Bounds on the lowest ²Σ⁺ level of three electrons on charges 2 and 3/2 at R = 2.5 bohr

Three electrons move in the continuum around fixed point charges: X(1) and X(2) are a distance R apart, where R = 2.5. In atomic units Ĥ = h₁ + h₂ + h₃ + 1/r₁₂ + 1/r₁₃ + 1/r₂₃, with h = −∇²/2 − 2/r_X(1) − (3/2)/r_X(2). Energies omit the Coulomb energy among the centres, 3/2.5 = 1.2. The point group is C∞v, of whose rotations about the z axis only multiples of 45° are used to sort the states. In the sector ²Σ⁺ (totally symmetric), the levels are E₀ ≤ E₁ ≤ …, with each multiplet counted once. Enclose E₀.

Bounds are rounded outwards (lower ones and ρ down, upper ones up). Percentage gaps come from the printed numbers.

The simplest bound unites the centres. With the hydrogen-like g_A = −∇²/2 − 3.5/r_A, h = (4/7)g_X(1) + (3/7)g_X(2), so dropping the repulsion and filling each g's shells gives at least −13.78125 for doublets (1s² 2s). The states of h below −0.305 are counted by the eigenvalues above 1 of its Birman–Schwinger kernel. Expanding that in 1300 Sturmians, with a bound on the rest, shows that eigenvalue number 30 is at most 0.974, so there are only 29: 9×σ + 6×π + 3×δ + φ. Gaussian orbitals |i⟩ approximate those, and 4×σ + 2×π more allow for correlation. Bounds on their residuals prove h ≥ Σ eᵢ|i⟩⟨i| − 0.305(1 − P), where P projects on all 37. These are the main ones used below, with their radius about the centre of charge, their mean inverse distance from each kind of centre (which shows where they sit) and their e:

orbital | √⟨r²⟩ | ⟨1/r_X(1)⟩ | ⟨1/r_X(2)⟩ | e
1σ | 1.32 | 1.96 | 0.43 | −2.6152
2σ | 1.70 | 0.50 | 1.50 | −1.9067
1π | 2.31 | 0.53 | 0.43 | −1.0512
3σ | 2.31 | 0.59 | 0.61 | −0.9012
4σ | 3.2 | 0.53 | 0.30 | −0.8892
1δ | 3.8 | 0.31 | 0.29 | −0.5868
1φ | 5.8 | 0.20 | 0.19 | −0.3602

Without repulsion a configuration has its bare energy, the sum of its e. Bazley's projection restores part of the repulsion: by Cauchy–Schwarz, 1/r₁₂ is at least the operator that is (Q r₁₂ Q)⁻¹ on a set Q of orbital pairs and 0 elsewhere. One use of it is to split Ĥ into pairs, as half the sum of hᵢ + hⱼ + 2/rᵢⱼ. Each term is then above −3.721 (³Σ⁺) as a triplet and −3.771 (¹Σ⁺) as a singlet. That gives (3/4)(−3.721 − 3.771) ≥ −5.619 for doublets, which have on average 3/2 pairs of each kind. With the three projected repulsions kept together, a state with an electron outside P is only known to lie above the other two electrons' bound plus that electron's −0.305. That is a ceiling on the bounds, at −4.301 − 0.305 = −4.606 for doublets. With all pairs in Q, the sectors with the lowest bounds are:

sector | lowest configuration | bare | configurations | E₀ ≥
²Σ⁺ | (1σ)² 2σ | −2.6152 − 2.6152 − 1.9067 = −7.1371 | 1933 | −5.298
²Π | (1σ)² 1π | −2.6152 − 2.6152 − 1.0512 = −6.2816 | 2816 | ceiling
²Δ | (1σ)² 1δ | −2.6152 − 2.6152 − 0.5868 = −5.8172 | 2081 | ceiling
²Φ | (1σ)² 1φ | −2.6152 − 2.6152 − 0.3602 = −5.5906 | 1402 | ceiling
²Σ⁻ | 1σ (1π)² | −2.6152 − 1.0512 − 1.0512 = −4.7176 | 1205 | ceiling

The next bare energies in ²Σ⁺ are 1σ (2σ)² at −6.4286, (1σ)² 3σ at −6.1316 and (1σ)² 4σ at −6.1196. With Q limited to pairs of the lowest orbitals (21 s in all), the ceiling and the first two levels' bounds are:

orbitals | ²Σ⁺ ceiling | E₀ ≥ | E₁ ≥
2 | −4.675 | −5.433 | −5.271
4 | −4.672 | −5.431 | −5.269
5 | −4.669 | −5.410 | −5.253
7 | −4.656 | −5.393 | −4.894
13 | −4.654 | −5.390 | −4.890
18 | −4.650 | −5.382 | −4.880
29 | −4.649 | −5.379 | −4.877
33 | −4.627 | −5.343 | −4.840
37 | −4.606 | −5.298 | −4.815

For a normalized ψ of K symmetrized correlated Gaussians, λ = ⟨Ĥ⟩ is an upper bound and r = (Ĥ − λ)ψ is the residual. If λ < ρ ≤ E₁, then (Ĥ − E₀)(Ĥ − ρ) ≥ 0, which gives Temple's E₀ ≥ λ − ‖r‖²/(ρ − λ). Even with half its kinetic energy, h is certified to stay above −5. So with T the electrons' kinetic energy and any s > 0, Ĥ + c ≥ (T + s)/2 for c = 15 + s/2. Dividing the product by Ĥ + c discounts the residual's short wavelengths, and gives the weighted bound E₀ ≥ λ − μ(ρ + c)/(ρ − λ) for a certified μ ≥ 2⟨r|(T + s)⁻¹|r⟩. Both norms are rounded up far enough to cover the rounding of λ.

²Σ⁺ has ρ = −4.815, s = 5 and c = 17.5:

K | λ | ‖r‖² | μ | Temple's bound | weighted bound | seconds
4 | −5.124 | 6.31 | 0.129 | −25.6 | −10.420 | 0.3
8 | −5.176 | 5.07 | 0.0558 | −19.3 | −7.137 | 0.6
16 | −5.203 | 3.30 | 0.0238 | −13.71 | −5.982 | 1.2
32 | −5.214 | 2.09 | 0.00862 | −10.46 | −5.489 | 3.2
64 | −5.2179 | 1.20 | 0.00212 | −8.20 | −5.2847 | 10
128 | −5.2188 | 0.536 | 0.000453 | −6.55 | −5.2331 | 30
256 | −5.21904 | 0.248 | 7.93×10⁻⁵ | −5.833 | −5.22153 | 130

In the last row ρ − λ = 0.40404, so the weighted bound subtracts 7.93×10⁻⁵·12.685/0.40404 ≤ 0.00249.

Here are the lower bounds together. In brackets is each one's gap to the best upper bound, relative to the ionization energy (the ion's ground energy, from a separate trial function, less this level's upper bound: −4.263 + 5.219 = 0.956 for ²Σ⁺).

method | ²Σ⁺
united centres | −13.782 (896%)
bare | −7.1371 (201%)
pairs | −5.619 (42%)
Bazley, 37 orbitals | −5.298 (8.3%)
Temple | −5.833 (64%)
weighted | −5.22153 (0.26%)
E₀ ∈ | [−5.22153, −5.21904]

The lowest doublet is ²Σ⁺, as the same methods give at least −4.606 in every other sector. The last trial functions have these means, which are not bounds (Σ runs over the electrons or their pairs, and equivalent centres are averaged):

state | kinetic energy | r₁₂ | Σ1/rᵢⱼ | Σ1/r_X(1) | Σ1/r_X(2)
²Σ⁺ | 4.080 | 2.36 | 1.726 | 3.746 | 2.356